Local energies of the spin-(½, 1) Ising chain with a field along x

Each cell n ∈ ℤ has spins aₙ and bₙ of lengths ½ and 1 (ħ = 1), and

H = Σₙ [−aᶻₙbᶻₙ − bᶻₙaᶻₙ₊₁ − aˣₙ − bˣₙ].

Bound the ground-state energy per cell, e, by Barta's inequality with Jastrow functions.

Bounds are rounded outwards (lower ones down, upper ones and ⟨H⟩ up). Gaps come from the printed bounds.

No off-diagonal element in the z basis is positive. The ground state is then nonnegative, so for any ψ > 0, e is an average of the local energy Hψ/ψ per cell over configurations, and at least its minimum. For spins of length s and z component m, put ψ = φ Π √binomial(2s, s + m). A step from m to m ± 1 then contributes s ∓ m in place of a square root. A pattern lists the sites in the order a₁, b₁, a₂, … and repeats. In patterns, +, 0 and − are m = 1, 0 and −1.

For φ = 1 the local energy is −2.5 on ↑+, −1.5 on ↑0, −0.5 on ↑− and −2 on ↑+↑0, and a search of all patterns finds nothing lower than −2.5.

For φ = Πₙ u^((bᶻₙ)²), lowering aᶻₙ multiplies φ by 1; lowering bᶻₙ, by u^(−2bᶻₙ + 1) (with the values before the move).

pattern | local energy | at u = 8/5
↑+ | −1.5 − u⁻¹ | −2.1250
↑0 | −0.5 − u | −2.1000
↑− | 0.5 − u⁻¹ | −0.1250
↑+↑0 | −1 − 0.5(u⁻¹ + u) | −2.1125

Each piece of the local energy depends on at most two consecutive spins, so a configuration is a path through overlapping words, and the lowest is a cycle. The table shows a few, including the lowest from a search of them all, the pattern ↑+, so e ≥ −2.125.

For φ = Πₙ u^(2 (aᶻₙbᶻₙ + bᶻₙaᶻₙ₊₁)) v^((bᶻₙ)²), lowering aᶻₙ multiplies φ by u^(−2bᶻₙ₋₁ − 2bᶻₙ); lowering bᶻₙ, by u^(−2aᶻₙ − 2aᶻₙ₊₁) v^(−2bᶻₙ + 1).

pattern | local energy | at u = 14/11, v = 9/8
↑+ | −1 − 0.5u⁻⁴ − u⁻²v⁻¹ | −1.7393
↑0 | −0.5 − 0.5(u⁻²v + u²v) | −1.75841
↑− | 1 − u²v⁻¹ − 0.5u⁴ | −1.7518
↑+↑0 | −0.5 − 0.5(u⁻²v⁻¹ + u⁻²) − 0.25(u⁻²v + u²v) | −1.7123

With words of three spins, the search finds no cycle below the pattern ↑0, so e ≥ −1.7585.

For φ = Πₙ u^(2 (aᶻₙbᶻₙ + bᶻₙaᶻₙ₊₁)) v^(2 aᶻₙaᶻₙ₊₁) w^((bᶻₙ)²) t^(bᶻₙbᶻₙ₊₁), lowering aᶻₙ multiplies φ by u^(−2bᶻₙ₋₁ − 2bᶻₙ) v^(−2aᶻₙ₋₁ − 2aᶻₙ₊₁); lowering bᶻₙ, by u^(−2aᶻₙ − 2aᶻₙ₊₁) w^(−2bᶻₙ + 1) t^(−bᶻₙ₋₁ − bᶻₙ₊₁).

pattern | local energy | at u = 5/4, v = 12/11, w = 11/10, t = 19/18
↑+ | −1 − 0.5u⁻⁴v⁻² − u⁻²w⁻¹t⁻² | −1.6943
↑0 | −0.5(u⁻²w + v⁻² + u²w) | −1.6315
↑− | 1 − u²w⁻¹t⁻² − 0.5u⁴v⁻² | −1.3006
↑+↑0 | −0.5 − 0.5(u⁻²v⁻² + u⁻²w⁻¹) − 0.25(u⁻²wt⁻² + u²wt²) | −1.69652
↑0↓0 | −w − 0.5v² | −1.6950
↑+↓+↑0 | −(1/3)u⁻² − (1/6)(u⁻²wt⁻² + u²wt² + u⁴v²) − (2/3)w⁻¹t⁻¹ | −1.6962

With words of five spins, the search finds no cycle below the pattern ↑+↑0, so e ≥ −1.6966.

A matrix-product state of bond dimension 16 gives e ≤ −1.6435. Each row below optimizes one factor for every product of z components of its type and of even degree. Distances count places in the order above. The factors printed above were simplified, so a row of the same type can do better. A gap is the distance to −1.6435 as a fraction of |e| ≈ 1.6435.

products | factors | e ≥ | gap | some lowest patterns | ⟨H⟩ in ψ | time
one site | 1 | −2.119 | 29% | ↑+, ↑0 | −1.394 | 0.01 s
pairs, distance ≤ 1 | 3 | −1.747 | 6.3% | ↑+, ↑0, ↓+ | −1.6344 | 0.01 s
pairs, distance ≤ 2 | 5 | −1.696 | 3.2% | ↑+, ↓−, ↑+↑0 | −1.6397 | 0.02 s
pairs, distance ≤ 3 | 7 | −1.689 | 2.8% | ↑+, ↓−, ↑+↑0 | −1.6396 | 0.04 s
pairs, distance ≤ 4 | 9 | −1.678 | 2.1% | ↑+↑0, ↓0↓0↓−, ↓0↓−↓− | −1.64277 | 0.1 s
pairs, distance ≤ 5 | 11 | −1.675 | 1.9% | ↑+↑0, ↑+↓+, ↓0↓− | not computed | 0.5 s
degree ≤ 4, distance ≤ 2 | 9 | −1.675 | 1.9% | ↑+, ↑0, ↑+↑0 | −1.6417 | 0.04 s
degree ≤ 4, distance ≤ 3 | 19 | −1.663 | 1.2% | ↑+, ↑0, ↓+ | −1.64300 | 0.2 s

So local energies and that state give −1.663 ≤ e ≤ −1.6435. The lower bound comes from the optimized factors of the row “degree ≤ 4, distance ≤ 3”, by a separate certificate that is not printed. For comparison, locally translation-invariant density matrices on five spins give e ≥ −1.6533 (0.2 s), a gap of 0.0098, which is 2.0 times narrower than the 0.0195 of local energies. Altogether, with those density matrices, −1.6533 ≤ e ≤ −1.6435.